The vorticity at which a superconducting ring nucleates in a non-uniform field

The linearized Ginzburg–Landau operator H = (−i∇ − A)² acts on the continuum ring 1/2 < r < 1, with ∂ψ/∂r = 0 at r = 1/2 and ∂ψ/∂r = 0 at r = 1. The field is B = −4 + 8r², in the hole too, so A_φ = −2r + 2r³. Which angular factor e^(imφ) has the lowest level E, and what is E?

Bounds are rounded outwards (lower ones down, upper ones up). Gaps come from the printed numbers.

The enclosed flux is Φ = −2r² + 2r⁴ quanta, and sector m has the potential (m − Φ)²/r². Since −0.5 ≤ Φ ≤ 0, any m < −1 or m > 0 has a higher potential everywhere than the nearer of those two, and can't be lowest. Put r = 1/2 + ½x and call the radial function f(x). For f > 0 obeying the boundary conditions, a sector's lowest level lies within the range of Hf/f (Barta). When its numerator and denominator are expanded in x^j(1 − x)^(n − j), with n the larger degree, Hf/f is a weighted mean of the ratios of their coefficients. Numerical solutions suggest separating the sectors at 0.5.

m = 0: Hf = [−(64 + 64x)f″ − 64f′ + (9 + 15x − 11x² − 29x³ − 5x⁴ + 13x⁵ + 7x⁶ + x⁷)f]/(16 + 16x), with f′(1) = 0 and f′(0) = 0.
  f = 54 + 3x² − 2x³, f′ = 6x − 6x²,
  Hf/f = (102 + 810x + 585x² − 1539x³ − 333x⁴ + 637x⁵ + 421x⁶ + 103x⁷ − 5x⁸ − 11x⁹ − 2x¹⁰)/(864 + 864x + 48x² + 16x³ − 32x⁴).
The ratios are 102/864 ≈ 0.12, 1830/9504 ≈ 0.19, 12465/46704 ≈ 0.27, 44541/135184 ≈ 0.33, 94734/255440 ≈ 0.37, 126844/329424 ≈ 0.39, 109176/293744 ≈ 0.37, 60672/178864 ≈ 0.34, 22016/71184 ≈ 0.31, 5376/16720 ≈ 0.32, 768/1760 ≈ 0.44, all below 0.5.

m = −1: Hf = [−(64 + 128x + 64x²)f″ − (64 + 64x)f′ + (25 − 40x + 36x² + 24x³ − 18x⁴ + 8x⁵ + 20x⁶ + 8x⁷ + x⁸)f]/(16 + 32x + 16x²).
  f = 91 + 9x² − 14x³ + 6x⁴, f′ = 18x − 42x² + 24x³,
  Hf/f = (1123 − 1720x + 10029x² − 1214x³ − 6748x⁴ + 200x⁵ + 1538x⁶ + 1196x⁷ + 51x⁸ − 160x⁹ + 17x¹⁰ + 34x¹¹ + 6x¹²)/(1456 + 2912x + 1600x² + 64x³ − 208x⁴ − 32x⁵ + 96x⁶).
The ratios are 1123/1456 ≈ 0.771, 11756/20384 ≈ 0.577, 65227/129728 ≈ 0.503, 251536/496544 ≈ 0.507, 705716/1273568 ≈ 0.554, 1427808/2306720 ≈ 0.619, 2061120/3026112 ≈ 0.681, 2105856/2898016 ≈ 0.727, 1505152/2011504 ≈ 0.748, 736640/987328 ≈ 0.746, 237248/325504 ≈ 0.729, 46336/64768 ≈ 0.715, 4352/5888 ≈ 0.739, all above 0.5.

So the ground state has m = 0. Polynomials fitted to flatten Hf/f about the numerical energies, checked exactly, for it and for m = −1, which lies about 0.349 higher:
degree | E ≥ | E ≤ | m = −1 level ≥ | ≤ | E's gap/splitting | seconds
3 | 0.23 | 0.39 | 0.41 | 1.34 | 0.46 | 0.01
4 | 0.28 | 0.39 | 0.58 | 0.79 | 0.32 | 0.01
6 | 0.3260 | 0.3282 | 0.669 | 0.683 | 0.0063 | 0.02
8 | 0.327043 | 0.327065 | 0.67566 | 0.67642 | 6.3e-5 | 0.02
11 | 0.32705428 | 0.32705443 | 0.6760308 | 0.6760380 | 4.3e-7 | 0.03

The candidate sectors' lowest levels are about 0.676 (m = −1) and 0.327 (m = 0).

The lowest sector as B is scaled:
factor | m | lower | upper
0.3 | 0 | 0.0295 | 0.0296
0.55 | 0 | 0.0991 | 0.0992
0.85 | 0 | 0.2365 | 0.2366
1 | 0 | 0.3270 | 0.3271
1.1 | 0 | 0.3954 | 0.3955